Ising model on the ruby lattice: how to share the energy among clusters

The infinite ruby lattice has sites (−1,−1), (2,−1), (1,1), (3,1), (−1,2), (1,3), repeated with periods (5,0) and (0,5), with metric R² = x² + xy + y². Each site has a spin σ = ±1, and H = Σ J σᵢσⱼ, counting each pair once, with couplings labelled by symmetry class.

class | R² | example | pairs per site
1 | 3 | (2,−1) to (1,1) | 1
2 | 4 | (1,1) to (3,1) | 1
4 | 9 | (−2,1) to (1,1) | 1

Bound the ground-state energy per site, E₀, for (J₁, J₂, J₄) = (8, −1, 5), (−3, 2, 2) and (4, 3, 1).

With spatial averages C = ⟨σᵢσⱼ⟩, the energy per site is E = J₁C₁ + J₂C₂ + J₄C₄. If a cluster's energy ε averages to E over its symmetry images, then E₀ ≥ min ε. Equal shares divide each coefficient by the number of such terms in the cluster. Optimized shares, from a linear program, move weight between terms that are congruent under the lattice's symmetries. Consistent marginals also allow differences of congruent products that are not in H, which average to zero too. Every bound is checked exactly on all states. The clusters need not be nested, and a site's letter also stands for its value.

sites | cluster | terms in C₁, C₂, C₄ | states up to symmetry
5 | a (2,−1), b (1,1), c (3,1), d (−1,2), e (1,3) | 2, 3, 1 | 20
8 | a (1,−2), b (6,−2), c (2,−1), d (4,−1), e (1,1), f (3,1), g (−1,2), k (4,2) | 6, 2, 4 | 76
9 | a (2,−1), b (4,−1), c (1,1), d (3,1), e (−1,2), f (4,2), g (1,3), k (−1,4), l (2,4) | 6, 6, 3 | 104
12 | a (1,−2), b (6,−2), c (−1,−1), d (2,−1), e (4,−1), f (7,−1), g (−2,1), k (1,1), l (3,1), m (6,1), o (−1,2), p (4,2) | 12, 2, 12 | 1072

The 5-site cluster can be checked by hand. The table below lists its states up to symmetry and a flip of all spins, with their sums of the terms in C₁, C₂, C₄, and their energies.
For (8, −1, 5), equal shares for (C₁, C₂, C₄) are (4, −1/3, 5), which gives ε₁ ≥ −6.
For (−3, 2, 2), equal shares are (−3/2, 2/3, 2), which gives ε₂ ≥ −8/3.
For (4, 3, 1), equal shares are (2, 1, 1), which gives ε₃ ≥ −4.

abcde | sums of its terms | 3ε₁ | 6ε₂ | ε₃
+++++ | 2, 3, 1 | 36 | 6 | 8
++++− | 2, −1, 1 | 40 | −10 | 4
+++−+ | 0, 3, −1 | −18 | 0 | 2
+++−− | 0, −1, −1 | −14 | −16 | −2
++−+− | 2, −1, 1 | 40 | −10 | 4
++−−+ | 0, −1, −1 | −14 | −16 | −2
++−−− | 0, −1, −1 | −14 | −16 | −2
+−+++ | −2, −1, 1 | −8 | 26 | −4
+−++− | −2, −1, 1 | −8 | 26 | −4
+−−+− | −2, 3, 1 | −12 | 42 | 0

For (8, −1, 5), take σ = −1 only where y ≡ 0 mod 2 (12-site cell). Its moments (C₁, C₂, C₄) are (−1/3, 1, −1/3), so E₀ ≤ −16/3. The table gives a lowest state of each cluster under equal shares, and its lower bounds. Gaps, in brackets, are relative to the ordering energy (a uniformly random configuration’s energy minus this one’s), 16/3. Consistent marginals gain nothing over optimized shares on these clusters. An entry “same” repeats the bound to its left.

sites | lowest state | equal | optimized
5 | +++−+ | −6 (13%) | same
8 | ++−−−−++ | −26/3 (63%) | −6 (13%)
9 | ++++−−++− | −17/3 (6.3%) | −16/3
12 | +++−−+−++−++ | −16/3 | same

So E₀ = −16/3. On 8 sites equal shares pick ++−−−−++, which, averaged over the cluster's symmetries, gives ⟨ce⟩ = 1 but ⟨ac⟩ = −1, although these are congruent.

For (−3, 2, 2), take σ = −1 only where 2x − y ≡ 1 mod 5 (6-site cell). Its moments are (1/3, −1/3, −1/3), so E₀ ≤ −7/3. Gaps, in brackets, are relative to the ordering energy, 7/3. Consistent marginals gain nothing over optimized shares on these clusters.

sites | lowest state | equal | optimized
5 | +++−− | −8/3 (14%) | same
8 | +−+−−+−+ | −5 (114%) | −4 (71%)
9 | +−++−+−+− | −10/3 (43%) | −8/3 (14%)
12 | ++++−+−+−+−+ | −11/3 (57%) | same

So −8/3 ≤ E₀ ≤ −7/3.

For (4, 3, 1), take σ = −1 only where y ≡ 1, 4, 7, 8 mod 10 (12-site cell). Its moments are (−1, −1/3, 1), so E₀ ≤ −4. Gaps, in brackets, are relative to the ordering energy, 4. Consistent marginals gain nothing over optimized shares on these clusters.

sites | lowest state | equal | optimized
5 | +−+++ | −4 | same
8 | +−−++−−+ | −6 (50%) | same
9 | +−++−−−++ | −13/3 (8.3%) | −4
12 | +−−−++++−−−+ | −6 (50%) | same

So E₀ = −4. On 9 sites equal shares pick +−++−−−++, which gives ⟨cd⟩ = −1/3 but ⟨ab⟩ = −1.

The linear programs for the two largest clusters took 0.05 s on 9 sites and 0.3 s on 12 sites.